Density-matrix bounds for HNCl⁻ as Cl–N–H bends, (4e, 4o)

The model geometry is Cs, with these bond lengths in Å: N–Cl 1.86; N–H 1.04. Angle: H–N–Cl 96°. From there the angle Cl–N–H is set to θ = 75°, 90°, 105°, 120°, 135°, 150°, 165° and 180°. At each point H is the Coulomb Hamiltonian of 4 electrons in the 4 natural orbitals of a ¹A′ CASSCF/cc-pVDZ solution, with 11 inner orbitals (8 a′, 3 a″) kept full. This finite model is defined by its integrals in double precision, and its lower bounds say nothing about the continuum.

Orbitals at 90° (Cs labels; main atomic weights):
1 (a′): σ(N–H); N 2p 56%, H 1s 41%
2 (a′): σ(N–Cl); Cl 3p 58%, N 2p 35%
3 (a′): σ*(N–Cl); N 2p 63%, Cl 3p 28%
4 (a′): σ*(N–H); H 1s 53%, N 2p 33%

E(θ) is H's lowest singlet eigenvalue, in millihartree (mEh) from −514.433 hartree. The correlation energy will mean its depth below Φ, the closed-shell determinant of these orbitals with most weight in that state (or the lowest, where none has any). How do the lower bounds hold up along this path, and do MP2 or coupled cluster fall below them?

Energy bounds are rounded outwards (lower ones down, upper ones up), and MP2, CCSD and CCSD(T) energies towards E. The bounds' gaps, and the percentages that follow, come from the printed numbers, and are rounded up where marked ≤.

⟨H⟩ is linear in the one- and two-electron density matrices (the moments), so its minimum under conditions that every state obeys is a lower bound, here certified in interval arithmetic. The minimizing moments are called the optimum. With annihilators a, occupations n = a†a and their total N, ⟨B†B⟩ ≥ 0 for any linear combination B of monomials aa (D), a†a† (Q) or a†a (G). For aaa (T1) or a†aa (T2), the three-electron terms cancel in ⟨B†B + BB†⟩ ≥ 0. The moments are spin-invariant, and obey the sum rules ⟨X(N − 4)⟩ = ⟨XS_z⟩ = 0 for X = 1 or a†a.

Full CI gives the trial state Ψ (¹A′), which is numerically exact, so the gaps below are the lower bounds' own slack.
θ | natural occupations | weight of Φ | correlation energy | E ≤
75° | 1.97 1.96 0.05 0.03 | 0.96 | 47.9 | −31.290
90° | 1.97 1.96 0.05 0.03 | 0.96 | 46.7 | −46.746
105° | 1.97 1.95 0.05 0.03 | 0.96 | 46.5 | −45.089
120° | 1.97 1.95 0.05 0.02 | 0.96 | 47.5 | −29.942
135° | 1.97 1.94 0.07 0.02 | 0.96 | 50.1 | −3.836
150° | 1.97 1.91 0.09 0.03 | 0.94 | 54.6 | 30.969
165° | 1.97 1.86 0.14 0.03 | 0.92 | 61.7 | 71.374
180° | 1.97 1.00 1.00 0.03 | < 0.01 | 178 | 108.871
At 180°, Φ's low weight depends on the choice of orbitals: Ψ's leading configuration has two open shells, and mixing those gives a closed-shell determinant with at least half that configuration's weight.
At 180°, Φ is a poor reference. It may lie well above the Hartree–Fock determinant, which would make the relative gaps there look smaller.

Lower bounds, with each gap as a share of the correlation energy:
θ | DQ | DQG | DQG+T1 | DQG+T1+T2
75° | −112.3 (169%) | −32.691 (2.9%) | −31.599 (0.65%) | −31.341 (0.11%)
90° | −117.4 (151%) | −48.147 (3.0%) | −46.998 (0.54%) | −46.787 (0.088%)
105° | −109.6 (139%) | −46.550 (3.1%) | −45.296 (0.45%) | −45.108 (0.041%)
120° | −90.5 (127%) | −31.483 (3.2%) | −30.112 (0.36%) | −29.944 (≤ 0.0043%)
135° | −61.6 (115%) | −5.501 (3.3%) | −3.974 (0.28%) | −3.837 (≤ 0.0020%)
150° | −23.9 (100%) | 29.091 (3.4%) | 30.851 (0.22%) | 30.968 (≤ 0.0019%)
165° | 20.4 (83%) | 69.18 (3.6%) | 71.268 (0.17%) | 71.373 (≤ 0.0017%)
180° | 83.5 (14%) | 107.234 (0.92%) | 108.870 (≤ 0.00057%) | 108.870 (≤ 0.00057%)
mean seconds | 0.02 | 0.04 | 0.05 | 0.1

Next is the DQG optimum, uncertified. An eigenvalue is the least value of a condition's mean square over B with coefficients of norm 1 (– if above −10⁻⁵).
θ | DQG gap | largest difference from Ψ's occupations | T1 eigenvalue | T2 eigenvalue | gap closed by T1
75° | 1.401 | 0.0022 | −0.0023 | −0.0041 | 78%
90° | 1.401 | 0.0020 | −0.0022 | −0.0039 | 82%
105° | 1.461 | 0.0023 | −0.0026 | −0.0044 | 86%
120° | 1.541 | 0.0030 | −0.0027 | −0.0047 | 89%
135° | 1.665 | 0.0040 | −0.0027 | −0.0050 | 92%
150° | 1.878 | 0.0051 | −0.0028 | −0.0051 | 94%
165° | 2.194 | 0.0065 | −0.0031 | −0.0056 | 95%
180° | 1.637 | 0.0020 | −0.0058 | −0.0085 | 99.9%

At 90°, Ψ has the leading weights |2200⟩ 0.965, |2020⟩ 0.020, |0202⟩ 0.011 (digits are occupations of that point's natural orbitals, in order). The DQG optimum violates T2, for example on orbitals 1 [σ(N–H)], 2 [σ(N–Cl)], 3 [σ*(N–Cl)] and 4 [σ*(N–H)]. Take B₁ = a†₁↓a₂↓a₂↑ and B₂ = a†₄↓a₃↓a₂↑ (braces are anticommutators).
rounded mean of | Ψ | DQG
{B₁†, B₁} = (1−n₁↓)n₂↑n₂↓ + n₁↓(1−n₂↑)(1−n₂↓) = n₁↓ − n₁↓n₂↑ − n₁↓n₂↓ + n₂↑n₂↓ | 0.0310 | 0.0299
{B₂†, B₂} = n₂↑n₃↓(1−n₄↓) + (1−n₂↑)(1−n₃↓)n₄↓ | 0.0025 | 0.0018
{B₁†, B₂} = [n₂↑ + (1−n₂↑)]a†₂↓a†₄↓a₃↓a₁↓ = a†₂↓a†₄↓a₃↓a₁↓ | 0.0084 | 0.0098
In the last column the cross term's size exceeds the Cauchy–Schwarz limit √(0.0299×0.0018) = 0.0073. For B = B₁ − 3B₂, ⟨B†B + BB†⟩ = 0.0299 + 9×0.0018 − 6×0.0098 = −0.0127, against 0.0031 in Ψ. Alone, this 2×2 block gives E ≥ −47.964, closing 13% of the gap.

That optimum also violates T1, for example on orbitals 1 [σ(N–H)], 2 [σ(N–Cl)], 3 [σ*(N–Cl)] and 4 [σ*(N–H)]. Take B₁ = a₄↑a₃↑a₂↓ and B₂ = a₄↓a₄↑a₁↑.
rounded mean of | Ψ | DQG
{B₁†, B₁} = n₂↓n₃↑n₄↑ + (1−n₂↓)(1−n₃↑)(1−n₄↑) = 1 − n₂↓ − n₃↑ − n₄↑ + n₂↓n₃↑ + n₂↓n₄↑ + n₃↑n₄↑ | 0.0011 | 0.0013
{B₂†, B₂} = n₁↑n₄↑n₄↓ + (1−n₁↑)(1−n₄↑)(1−n₄↓) | 0.0002 | −0.0002
{B₁†, B₂} = −[n₄↑ + (1−n₄↑)]a†₂↓a†₃↑a₄↓a₁↑ = −a†₂↓a†₃↑a₄↓a₁↑ | 0.0004 | 0.0016
The last column's −0.0002 for B₂ is already impossible, and the cross term makes it worse. For B = B₁ − B₂, ⟨B†B + BB†⟩ = 0.0013 − 0.0002 − 2×0.0016 = −0.0021, against 0.0005 in Ψ. Alone, this 2×2 block gives E ≥ −48.016, closing 9.4% of the gap.

At 165°, where the DQG gap is largest in mEh, Ψ has the leading weights |2200⟩ 0.918, |2020⟩ 0.062, |1111⟩ 0.0075. The DQG optimum violates T1, for example on orbitals 1 [σ(N–H)], 2 [mixed] and 3 [σ*(N–Cl)]. Take B₁ = a₂↑a₁↓a₁↑ and B₂ = a₃↓a₃↑a₂↑.
rounded mean of | Ψ | DQG
{B₁†, B₁} = n₁↑n₁↓n₂↑ + (1−n₁↑)(1−n₁↓)(1−n₂↑) = 1 − n₁↑ − n₁↓ − n₂↑ + n₁↑n₁↓ + n₁↑n₂↑ + n₁↓n₂↑ | 0.9191 | 0.9199
{B₂†, B₂} = n₂↑n₃↑n₃↓ + (1−n₂↑)(1−n₃↑)(1−n₃↓) | 0.0023 | 0.0012
{B₁†, B₂} = [n₂↑ + (1−n₂↑)]a†₁↑a†₁↓a₃↓a₃↑ = a†₁↑a†₁↓a₃↓a₃↑ | −0.0409 | −0.0454
In the last column the cross term's size exceeds the Cauchy–Schwarz limit √(0.9199×0.0012) = 0.0332. For B = B₁ + 15B₂, ⟨B†B + BB†⟩ = 0.9199 + 225×0.0012 − 30×0.0454 = −0.1721, against 0.2096 in Ψ. Alone, this 2×2 block gives E ≥ 69.35, closing 7.7% of the gap.

That optimum also violates T2, for example on orbitals 1 [σ(N–H)], 3 [σ*(N–Cl)] and 4 [σ*(N–H)]. Take B₁ = a†₁↑a₄↑a₃↑ and B₂ = a†₃↓a₄↑a₁↓.
rounded mean of | Ψ | DQG
{B₁†, B₁} = (1−n₁↑)n₃↑n₄↑ + n₁↑(1−n₃↑)(1−n₄↑) = n₁↑ − n₁↑n₃↑ − n₁↑n₄↑ + n₃↑n₄↑ | 0.9194 | 0.9198
{B₂†, B₂} = n₁↓(1−n₃↓)n₄↑ + (1−n₁↓)n₃↓(1−n₄↑) | 0.0026 | 0.0011
{B₁†, B₂} = [n₄↑ + (1−n₄↑)]a†₃↑a†₃↓a₁↓a₁↑ = a†₃↑a†₃↓a₁↓a₁↑ | −0.0409 | −0.0454
In the last column the cross term's size exceeds the Cauchy–Schwarz limit √(0.9198×0.0011) = 0.0318. For B = B₁ + 15B₂, ⟨B†B + BB†⟩ = 0.9198 + 225×0.0011 − 30×0.0454 = −0.1947, against 0.2774 in Ψ. Alone, this 2×2 block gives E ≥ 69.34, closing 7.3% of the gap.

At 180°, Ψ has the leading weights |2110⟩ 0.979, |1111⟩ 0.013, |0112⟩ 0.0070. The DQG optimum violates T1, for example on orbitals 1 [σ(N–H)], 2 [N 2pπ] and 4 [σ*(N–H)]. Take B₁ = a₂↑a₁↓a₁↑, B₂ = a₄↓a₄↑a₂↑ and B₃ = a₄↑a₂↓a₁↑.
rounded mean of | Ψ | DQG
{B₁†, B₁} = n₁↑n₁↓n₂↑ + (1−n₁↑)(1−n₁↓)(1−n₂↑) = 1 − n₁↑ − n₁↓ − n₂↑ + n₁↑n₁↓ + n₁↑n₂↑ + n₁↓n₂↑ | 0.4931 | 0.4964
{B₂†, B₂} = n₂↑n₄↑n₄↓ + (1−n₂↑)(1−n₄↑)(1−n₄↓) | 0.4935 | 0.4959
{B₃†, B₃} = n₁↑n₂↓n₄↑ + (1−n₁↑)(1−n₂↓)(1−n₄↑) | 0.0092 | 0.0048
{B₁†, B₂} = [n₂↑ + (1−n₂↑)]a†₁↑a†₁↓a₄↓a₄↑ = a†₁↑a†₁↓a₄↓a₄↑ | −0.0826 | −0.0942
{B₁†, B₃} = [n₁↑ + (1−n₁↑)]a†₁↓a†₂↑a₄↑a₂↓ = a†₁↓a†₂↑a₄↑a₂↓ | −0.0496 | −0.0489
{B₂†, B₃} = −[n₄↑ + (1−n₄↑)]a†₂↑a†₄↓a₂↓a₁↑ = −a†₂↑a†₄↓a₂↓a₁↑ | 0.0496 | 0.0489
For B = B₁ − B₂ + 9B₃, the last column gives ⟨B†B + BB†⟩ = 0.4964 + 0.4959 + 81×0.0048 + 2×0.0942 − 18×0.0489 − 18×0.0489 = −0.1909, against 0.1114 in Ψ. Alone, this 3×3 block gives E ≥ 108.008, closing 47% of the gap.

MP2, CCSD (iterated from the CISD amplitudes) and CCSD(T) are floating-point values for the same H, on the restricted Hartree–Fock solution that Φ relaxes to. A – means that the method was not run, the reference being too poor, or did not converge.
θ | HOMO–LUMO gap (hartree) | MP2 | CCSD | CCSD(T)
75° | 0.76 | −17.9 | −30.84 | −31.169
90° | 0.75 | −32.9 | −46.36 | −46.653
105° | 0.74 | −30.8 | −44.74 | −45.010
120° | 0.71 | −14.7 | −29.62 | −29.869
135° | 0.67 | 13.1 | −3.52 | −3.765
150° | 0.60 | 50.9 | 31.29 | 31.043
165° | 0.52 | 96.7 | 71.72 | 71.455
180° | – | – | – | –
All the values shown lie above the upper bounds, and so above E.

One point's lower bound and another's upper bound enclose E(180°) − E(90°), which the trial energies put at 155.617.
conditions | at least | at most | width over that
DQG | 107.234 − (−46.746) = 153.98 | 108.871 − (−48.147) = 157.018 | 2.0%
DQG+T1 | 108.870 − (−46.746) = 155.616 | 108.871 − (−46.998) = 155.869 | 0.16%
DQG+T1+T2 | 108.870 − (−46.746) = 155.616 | 108.871 − (−46.787) = 155.658 | 0.027%
DQG proves that 90° is the lowest of these points in this orbital space, whereas DQ cannot rule out 75°, 105°, 120° or 135°.